Spectral gap of a quantum graph with seven vertices and 15 wires

The wires are AC, AD, AF, BE, BG, CD, CE, CF, CG, DF, EG, FG of length 1; AB, BC, BD of length 2. The Hamiltonian is −d²/dx², with ψ continuous and outgoing slopes that add up to zero at each vertex, so λ₁ = 0. Bound the gap λ₂. Does an extra wire raise it or lower it?

Bounds are rounded outwards (lower ones down, upper ones up). Percentages and ratios come from the printed bounds.

No single cut disconnects the graph, so rearrangement compares it with a ring of the same length 18: λ₂ ≥ π²/81 ≥ 0.121.

From above, take ψ linear on each wire, with A = −9, B = 10, C = −1, D = −9, E = 10, F = −7, G = 6.

wire | ℓ | ∫ψ′² | ∫ψ | ∫ψ²
AB | 2 | 361/2 | 1 | 182/3
AC | 1 | 64 | −5 | 91/3
AD | 1 | 0 | −9 | 81
AF | 1 | 4 | −8 | 193/3
BC | 2 | 121/2 | 9 | 182/3
BD | 2 | 361/2 | 1 | 182/3
BE | 1 | 0 | 10 | 100
BG | 1 | 16 | 8 | 196/3
CD | 1 | 64 | −5 | 91/3
CE | 1 | 121 | 9/2 | 91/3
CF | 1 | 36 | −4 | 19
CG | 1 | 49 | 5/2 | 31/3
DF | 1 | 4 | −8 | 193/3
EG | 1 | 16 | 8 | 196/3
FG | 1 | 169 | −1/2 | 43/3
all | 18 | 1929/2 | 9/2 | 757

With its mean removed, λ₂ ≤ (1929/2)/(757 − (9/2)²/18) = 7716/6047 ≤ 1.277.

On all such functions, ∫ψ′² − 1.26∫ψ² has the diagonal (1.4, 0.14, 2.56, 1.4, 1.74, 2.32, 2.32) and the off-diagonals −1.21 for ℓ = 1 and −0.92 for ℓ = 2. Of its pivots 1.40, −0.465, 7.85, 4.57, 1.85, 1.19, 0.318, one is negative, so these functions' gap exceeds 1.26. The rest of a general ψ vanishes at the vertices, adds its energy without a cross term, and costs at least π²/4. By Cauchy–Schwarz, 1/λ₂ ≤ 1/1.26 + 4/π², so λ₂ ≥ 0.8340. Dividing the wires into equal elements, the same two arguments give:

length | nodes | lower | upper | width/upper | time
1 | 10 | 1.10 | 1.25 | 12% | 1 ms
1/2 | 28 | 1.128 | 1.162 | 2.9% | 1 ms
1/4 | 64 | 1.1327 | 1.1410 | 0.73% | 3 ms
1/8 | 136 | 1.1338 | 1.1359 | 0.18% | 10 ms

On a wire of length ℓ, a solution of energy k² is fixed by its end values, which allows an exact count. The number of levels below k² is Σ⌊kℓ/π⌋ plus the number of negative Gaussian pivots of the vertex matrix with diagonal Σ cot kℓ and off-diagonals −1/sin kℓ.

Here every kℓ is below π, so only the pivots count.

k | pivots, A to G | count
1.0649 | 1.04, −2.11, 3.80, 2.62, 1.61, 0.541, 0.0070 | 1
1.065 | 1.04, −2.11, 3.80, 2.62, 1.61, 0.539, −0.00052 | 2

The count alone gives 1.13401 ≤ λ₂ ≤ 1.13423, and its lower bound is 9.4 times the first one.

An extra wire adds both a connection and some length. The same count is repeated for four of the 21 pairs of vertices, starting where the trial ψ differs most.

added | ℓ | trial ψ at its vertices | new λ₂ ≥ | new λ₂ ≤ | change of midpoint
AB | 1 | −9, 10 | 1.3404 | 1.3405 | +18%
AB | 3 | −9, 10 | 0.91418 | 0.91419 | −19%
AB | 8 | −9, 10 | 0.19125 | 0.19126 | −83%
AG | 1 | −9, 6 | 1.2138 | 1.2139 | +7.0%
AG | 3 | −9, 6 | 0.89712 | 0.89713 | −21%
AG | 8 | −9, 6 | 0.18975 | 0.18976 | −83%
CD | 1 | −1, −9 | 1.1308 | 1.1309 | −0.29%
CD | 3 | −1, −9 | 0.82871 | 0.82872 | −27%
CD | 8 | −1, −9 | 0.18923 | 0.18924 | −83%
DF | 1 | −9, −7 | 1.0435 | 1.0436 | −8.0%
DF | 3 | −9, −7 | 0.71600 | 0.71601 | −37%
DF | 8 | −9, −7 | 0.18199 | 0.18200 | −84%

Among these, the largest rise is 18%, for AB of length 1, and the largest fall is 84%, for DF of length 8.